Effective mass along ∇x from the ground state's density, in a square lattice with plane group p4gm

In the infinite continuum, H = −∇² + (∇²√ρ)/√ρ has ground state √ρ, where

ρ = 1 − 0.5 C₁ + 0.2 C₂ − 0.2 C₃
C₁ = cos x cos y
C₂ = sin 2x sin y − sin x sin 2y
C₃ = cos 3x cos y + cos x cos 3y

For small k along ∇x the lowest band is φ|k|². Bound φ = m/m*, which is also a mean-field condensate's superfluid fraction at this density.

Bounds are rounded outwards (lower ones down, upper ones up). Percentages come from the printed numbers.

For periodic u, the state √ρ exp(iκ(x + u)) has energy κ²J, where J = ⟨ρ|∇(x + u)|²⟩ is a mean over the cell. The best u is exact to order κ², so φ = min J. Subdividing the cell proves 0.09 ≤ ρ ≤ 1.91, so φ ≥ 0.09. By Cauchy–Schwarz, any conserved current also gives a lower bound. A uniform one gives φ ≥ 1/⟨1/ρ⟩ ≥ 0.83, and straight streamlines (Leggett) the mean of each line's harmonic mean, φ ≥ 0.86. At fixed x, ρ averages to 1, so no u(x) improves on φ ≤ 1.

Any u has a residual r = ∇·ρ∇(x + u), and correcting it would lower J by exactly ⟨r (−∇·ρ∇)⁻¹ r⟩. Replacing ρ there by its extremes puts the minimum between J − R/0.09 and J − R/1.91, where R = ⟨r (−∇²)⁻¹ r⟩. These 25 waves are needed, with −∇²f = tf:

wave | t | mean square
f₁ = sin x cos y | 2 | 1/4
f₂ = cos 2x sin y | 5 | 1/4
f₃ = cos x sin 2y | 5 | 1/4
f₄ = sin 3x cos y | 10 | 1/4
f₅ = sin x cos 3y | 10 | 1/4
f₆ = sin y | 1 | 1/2
f₇ = sin 2x | 4 | 1/2
f₈ = sin 2x cos 2y | 8 | 1/4
f₉ = sin 3y | 9 | 1/2
f₁₀ = cos 3x sin 2y | 13 | 1/4
f₁₁ = cos 2x sin 3y | 13 | 1/4
f₁₂ = sin 4x | 16 | 1/2
f₁₃ = cos 4x sin y | 17 | 1/4
f₁₄ = cos x sin 4y | 17 | 1/4
f₁₅ = sin 3x cos 3y | 18 | 1/4
f₁₆ = sin 4x cos 2y | 20 | 1/4
f₁₇ = sin 2x cos 4y | 20 | 1/4
f₁₈ = cos 4x sin 3y | 25 | 1/4
f₁₉ = cos 3x sin 4y | 25 | 1/4
f₂₀ = sin 5y | 25 | 1/2
f₂₁ = cos 5x sin 2y | 29 | 1/4
f₂₂ = cos 2x sin 5y | 29 | 1/4
f₂₃ = sin 4x cos 4y | 32 | 1/4
f₂₄ = sin 6x | 36 | 1/2
f₂₅ = sin 6x cos 2y | 40 | 1/4

∇x·∇C₁ = −f₁, ∇x·∇C₂ = 2 f₂ − f₃ and ∇x·∇C₃ = −3 f₄ − f₅. So u = 0 has r = 0.5 f₁ + 0.4 f₂ − 0.2 f₃ + 0.6 f₄ + 0.2 f₅ and R = 0.5²×(1/4)/2 + 0.4²×(1/4)/5 + 0.2²×(1/4)/5 + 0.6²×(1/4)/10 + 0.2²×(1/4)/10 ≈ 0.05125, giving 0.430 ≤ φ ≤ 0.974, which gains nothing from below. Next vary u in f₁, f₂, f₃ and f₄.

−∇·(C₁∇f₁) = (1/2) f₇ + f₈
−∇·(C₂∇f₁) = (1/4) f₂ + (1/4) f₃ + (1/4) f₆ − (3/4) f₉ − (5/4) f₁₀ + (5/4) f₁₁
−∇·(C₃∇f₁) = (1/2) f₇ + f₁₂ + (3/2) f₁₆ + (3/2) f₁₇
−∇·(C₁∇f₂) = f₃ + 2 f₁₀
−∇·(C₂∇f₂) = (1/4) f₁ − (5/4) f₄ − (5/4) f₅ + 2 f₁₂ + (9/4) f₁₅ − (5/2) f₁₆
−∇·(C₃∇f₂) = −f₁₀ + (3/2) f₁₄ + (5/2) f₁₉ + 3 f₂₁
−∇·(C₁∇f₃) = f₂ + (1/2) f₆ + (3/2) f₉ + 2 f₁₁
−∇·(C₂∇f₃) = (1/4) f₁ + (5/4) f₄ − (5/4) f₅ − (1/2) f₇ − (9/4) f₁₅ + (5/2) f₁₇
−∇·(C₃∇f₃) = (1/2) f₆ + f₁₁ + (3/2) f₁₃ + (5/2) f₁₈ + (5/2) f₂₀ + 3 f₂₂
−∇·(C₁∇f₄) = (3/2) f₇ + 2 f₈ + 3 f₁₂ + (7/2) f₁₆
−∇·(C₂∇f₄) = −(5/4) f₂ + (5/4) f₃ − (9/4) f₁₁ + (11/4) f₁₃ + (15/4) f₁₈ − (17/4) f₂₁
−∇·(C₃∇f₄) = f₈ + (5/2) f₁₆ + (5/2) f₁₇ + 4 f₂₃ + (9/2) f₂₄ + 5 f₂₅

With coefficients c₁, c₂, c₃ and c₄, J = 1 − 0.25 c₁ − 0.2 c₂ + 0.1 c₃ − 0.3 c₄ + 0.5 c₁² + 0.025 c₁c₂ + 0.025 c₁c₃ + 1.25 c₂² − 0.25 c₂c₃ − 0.125 c₂c₄ + 1.25 c₃² + 0.125 c₃c₄ + 2.5 c₄². Near its minimum, u = 0.25 f₁ + 0.08 f₂ − 0.04 f₃ + 0.06 f₄ has J ≈ 0.9499 and
r = −0.002 f₁ − 0.0175 f₂ + 0.0125 f₃ + 0.03 f₄ + 0.21 f₅ − 0.0265 f₆ + 0.1285 f₇ + 0.197 f₈ + 0.0075 f₉ + 0.1265 f₁₀ − 0.0835 f₁₁ + 0.108 f₁₂ − 0.045 f₁₃ + 0.024 f₁₄ − 0.054 f₁₅ + 0.25 f₁₆ + 0.125 f₁₇ − 0.065 f₁₈ + 0.04 f₁₉ − 0.02 f₂₀ + 0.099 f₂₁ − 0.024 f₂₂ + 0.048 f₂₃ + 0.054 f₂₄ + 0.06 f₂₅.
Then R ≈ 0.00688 (its largest parts being 30% from f₇, 18% from f₈ and 16% from f₅), so 0.873 ≤ φ ≤ 0.947. The best u has the symmetry of ∇x·∇ρ, and all such waves up to a cutoff give:

symmetrized waves in u | J ≤ | φ ≥ | φ ≤ | width/(1 − φ) | time
9 with t ≤ 10 | 0.945 | 0.915 | 0.943 | 47% | 5 ms
20 with t ≤ 25 | 0.9417 | 0.9340 | 0.9414 | 12% | 0.9 ms
44 with t ≤ 53 | 0.9405 | 0.9392 | 0.9405 | 2.2% | 1 ms
100 with t ≤ 125 | 0.94026 | 0.94014 | 0.94026 | 0.20% | 7 ms
221 with t ≤ 281 | 0.9402311 | 0.9402269 | 0.9402309 | 0.0067% | 9 ms
417 with t ≤ 530 | 0.94023013 | 0.94023001 | 0.94023012 | 0.00018% | 22 ms

So 1.06356941 ≤ m*/m ≤ 1.06356955. Second order in ρ − 1 gives 1 − 0.05125, which is provably too high, by about 14% of 1 − φ.

Changing the modulation gives:

ρ | second order | certified φ
1 − 0.25 C₁ + 0.1 C₂ − 0.1 C₃ | 0.9872 | [0.9867, 0.9868]
1 + 0.2 C₂ − 0.2 C₃ | 0.9800 | [0.9782, 0.9783]
1 − 0.5 C₁ − 0.2 C₃ | 0.9588 | [0.9511, 0.9512]
1 − 0.5 C₁ + 0.2 C₂ | 0.9588 | [0.9578, 0.9579]